Heat-bath dynamics of the paths of a 3-state Markov chain

A doubly infinite sequence of the letters a, b, c is a stationary Markov chain, whose transition matrix is [[3,2,1], [2,2,2], [1,5,0]]/6. At rate 1 each site is redrawn given all the others. Bound the generator's gap Δ in equilibrium.

All bounds are rounded outwards (lower ones down, upper ones up). The percentage width comes from the printed bounds, as does the percentage after “at least”, which is rounded down.

Minus the generator is H = Σhᵢ, with projectors hᵢ = 1 − (conditional average over site i). In each context, with a dot for that site, the odds of a:b:c are
9:4:1 in a·a
6:4:5 in a·b
3:4:0 in a·c
3:2:1 in b·a
2:2:5 in b·b
1:2:0 in b·c
3:10:0 in c·a
1:5:0 in c·b
1:10:0 in c·c
The moves connect all fillings of 2 or more sites, so only constants are invariant.

Path coupling gives Δ ≥ κ if a one-site difference between two copies always heals faster, by κ, than it spreads. The same update rule extends to forbidden configurations, so the copies may pass through those. The difference heals at rate 1, and spreads at the total variation by which it shifts a neighbour's law. When the site beyond is a, b, c, that is:
difference | left | right | worst total
a/b | 11/42, 7/18, 5/78 | 1/7, 2/9, 2/21 | 11/18
a/c | 2/7, 1/3, 20/143 | 44/91, 17/30, 26/77 | 9/10
b/c | 1/3, 5/9, 5/66 | 17/39, 11/18, 8/33 | 7/6
So κ = 1 − 7/6 = −1/6, which fails.

On 2 free sites (in parentheses) between fixed ones, the slowest blocks of H are
b(aa,ab,ac,ba,bb,bc,ca,cb)a: [[1404,−468,−117,−546,0,0,−273,0], [−1053,2444,−117,0,−364,0,0,−910], [−1053,−468,2613,0,0,−1092,0,0], [−819,0,0,1911,−546,−273,−273,0], [0,−364,0,−819,2366,−273,0,−910], [0,0,−546,−819,−546,1911,0,0], [−819,0,0,−546,0,0,2625,−1260], [0,−364,0,0,−364,0,−378,1106]]/1638, characteristic polynomial x(x − 2)³(9828x⁴ − 39312x³ + 56743x² − 34862x + 7657), eigenvalues 0, 0.554, 0.834, 1.17, 1.45, …
b(aa,ab,ac,ba,bb,bc,ca,cb)b: [[99,−24,−30,−30,0,0,−15,0], [−36,136,−30,0,−20,0,0,−50], [−36,−24,120,0,0,−60,0,0], [−45,0,0,130,−20,−50,−15,0], [0,−20,0,−20,140,−50,0,−50], [0,0,−30,−20,−20,70,0,0], [−45,0,0,−30,0,0,150,−75], [0,−20,0,0,−20,0,−15,55]]/90, characteristic polynomial x(x − 2)³(324x⁴ − 1296x³ + 1829x² − 1066x + 213), eigenvalues 0, 0.438, 0.802, 1.20, 1.56, …

A short certificate, checked exactly, is M = 0.45{h₁,h₂} + 0.55{h₂,h₃} + {h₁,h₃} + ΣᵢΣ_P aᵢ(P) Pᵢ ≥ 0, where h = ΣP, with one projector P for each context:
context | a₁, a₂, a₃ | 1 − Σa
a·a | 0.08, 0.5, 0.17 | 0.25
a·b | 0.16, 0.3, 0.29 | 0.25
a·c, b·c | 0.1, 0.55, 0.1 | 0.25
b·a | 0.15, 0.5, 0.1 | 0.25
b·b | 0.23, 0.36, 0.16 | 0.25
c·a | 0.1, 0.25, 0.4 | 0.25
c·b | 0, 0, 0.75 | 0.25
c·c | 0.07, 0.35, 0.33 | 0.25
The anticommutators have total weight 1 at each distance up to 2, as in H², and farther terms commute and have products ≥ 0. So the translates of M add up to at most H² − 0.25H, and Δ ≥ 0.25.

The transfer matrix on a, b, c is [[3,2,1], [2,2,2], [1,5,0]]/6. From (x − 1)(12x² + 2x − 1) = 0 its top eigenvalue is 1, with left vector (14, 17, 8) and right (1, 1, 1). So P(aa) = 7/39, P(ab) = 14/117, P(ac) = 7/117, P(ba) = 17/117, P(bb) = 17/117, P(bc) = 17/117, P(ca) = 4/117, P(cb) = 20/117.

Upper bounds. A test function Σₓe^(ikx)uₓ gives Δ ≤ f/S, its Dirichlet form over its variance, per site. Below, [w] is 1 where the string w occurs and 0 elsewhere. For u = [b] − [c] at k = π, f sums probability × rate × |change|² over one direction of each move that contributes: a(b→a)a 14/351 × 9/14 × 1; a(b→a)b 14/351 × 2/5 × 1; a(b→a)c 14/351 × 3/7 × 1; a(c→a)a 7/702 × 9/14 × 1; a(c→a)b 35/702 × 2/5 × 1; a(c→b)a 7/702 × 2/7 × 4; a(c→b)b 35/702 × 4/15 × 4; b(b→a)a 17/351 × 1/2 × 1; b(b→a)b 17/351 × 2/9 × 1; b(b→a)c 17/351 × 1/3 × 1; b(c→a)a 17/702 × 1/2 × 1; b(c→a)b 85/702 × 2/9 × 1; b(c→b)a 17/702 × 1/3 × 4; b(c→b)b 85/702 × 2/9 × 4; c(b→a)a 20/351 × 3/13 × 1; c(b→a)b 20/351 × 1/6 × 1; c(b→a)c 20/351 × 1/11 × 1. S is the Fourier sum of the covariances at all distances, and both come from unrounded values. The best few distinct bounds from each length of string, with k the best multiple of π/2 or π/3 for each u:
u | mean | covariance at distance 0, 1, … | k | S | f | Δ ≤
[a] | 14/39 | 350/1521, 77/1521, 49/4563 | 0 | 14/39 | 0.203 | 0.566
[b] | 17/39 | 374/1521, −68/1521, 85/3042 | π | 34/81 | 0.1888 | 0.450
[c] | 8/39 | 248/1521, −64/1521, 94/4563 | π | 328/1053 | 368/3159 | 46/123
[b] − [c] | 3/13 | 298/507, −341/1521, 394/4563 | π | 154/117 | 0.408 | 0.310
[bc] | 17/117 | 0.124, −289/13689, 527/27378 | π | 2108/9477 | 0.1124 | 0.506
[cb] | 20/117 | 0.142, −400/13689, 250/13689 | π | 2420/9477 | 0.1149 | 0.450
[bcb] | 85/702 | 0.106, −0.0147, 0.0190 | π | 0.18711 | 0.11166 | 0.597
[cbc] | 20/351 | 0.0537, −0.00325, 0.0126 | π | 0.0968 | 0.0773 | 0.799
Optimizing u on 2, 3, 4, 5, 6 sites (5, 14, 38, 104, 284 parameters, 0.8 s) gives Δ ≤ 0.3017, 0.29231, 0.29220, 0.29219, 0.29219 at k = π.

Lower bounds. Let εₘ be the least nonzero level of m consecutive terms with the worst fixed boundary. Terms more than 1 apart commute, so their products are ≥ 0, and ‖h‖ ≤ 1. Squaring the block and adding its translates, as Knabe did, then gives Δ ≥ (mεₘ − 1)/(m − 1). Gosset and Mozgunov's weights j(m + 1 − j) on the terms give (35/32)(ε₅ − 1/7) at m = 5. More flexibly, a semidefinite program makes Σᵢⱼhᵢhⱼ/(m − |i − j|) − γΣhᵢ/m + Y⊗1 − 1⊗Y ≥ 0 on the block, where Y acts on the excited states of m − 1 terms, within each class of strings that they connect. Over all translates Y cancels and only distant products are missing, so H² ≥ γH and Δ ≥ γ.
m | largest matrix | εₘ ≥ | that boundary | Knabe | Gosset–Mozgunov | unknowns in Y | γ | seconds
2 | 8 | 0.4379 | b…b | none | none | 17 | 0.140 | 0.05
3 | 22 | 0.3937 | b…b | 0.0905 | 0.130 | 178 | 0.279 | 0.1
4 | 60 | 0.3595 | b…b | 0.146 | 0.189 | 1470 | 0.29205 | 2
5 | 164 | 0.3429 | b…b | 0.178 | 0.218 | – | not run | 0.1

What mattered at m = 4. Each version of that inequality is limited by a worst block state (uncertified), whose products at distance 0, 1, … add up to about the best γ, in units of its energy. With Y = 0 it has 17, 33, 33, 17% of its energy on successive terms, whereas Y forces equal shares.
version | % of its energy in the leading contexts | products by distance | γ
Y = 0 | b·b: 47, a·b: 24, b·a: 14, a·a: 5, the rest: 10 | 1.000, −0.872, 0.031, 0.0002 | 0.159
no products beyond distance 1 | b·b: 36, a·b: 27, b·a: 15, a·a: 10, the rest: 12 | 1.000, −0.783 | 0.217
full | b·b: 38, a·b: 26, b·a: 15, a·a: 10, the rest: 11 | 1.000, −0.736, 0.027, 0.0002 | 0.29205

So 0.29205 ≤ Δ ≤ 0.29219, a width of 0.048% of the upper bound. The level ε₅ exceeds Δ by at least 17%.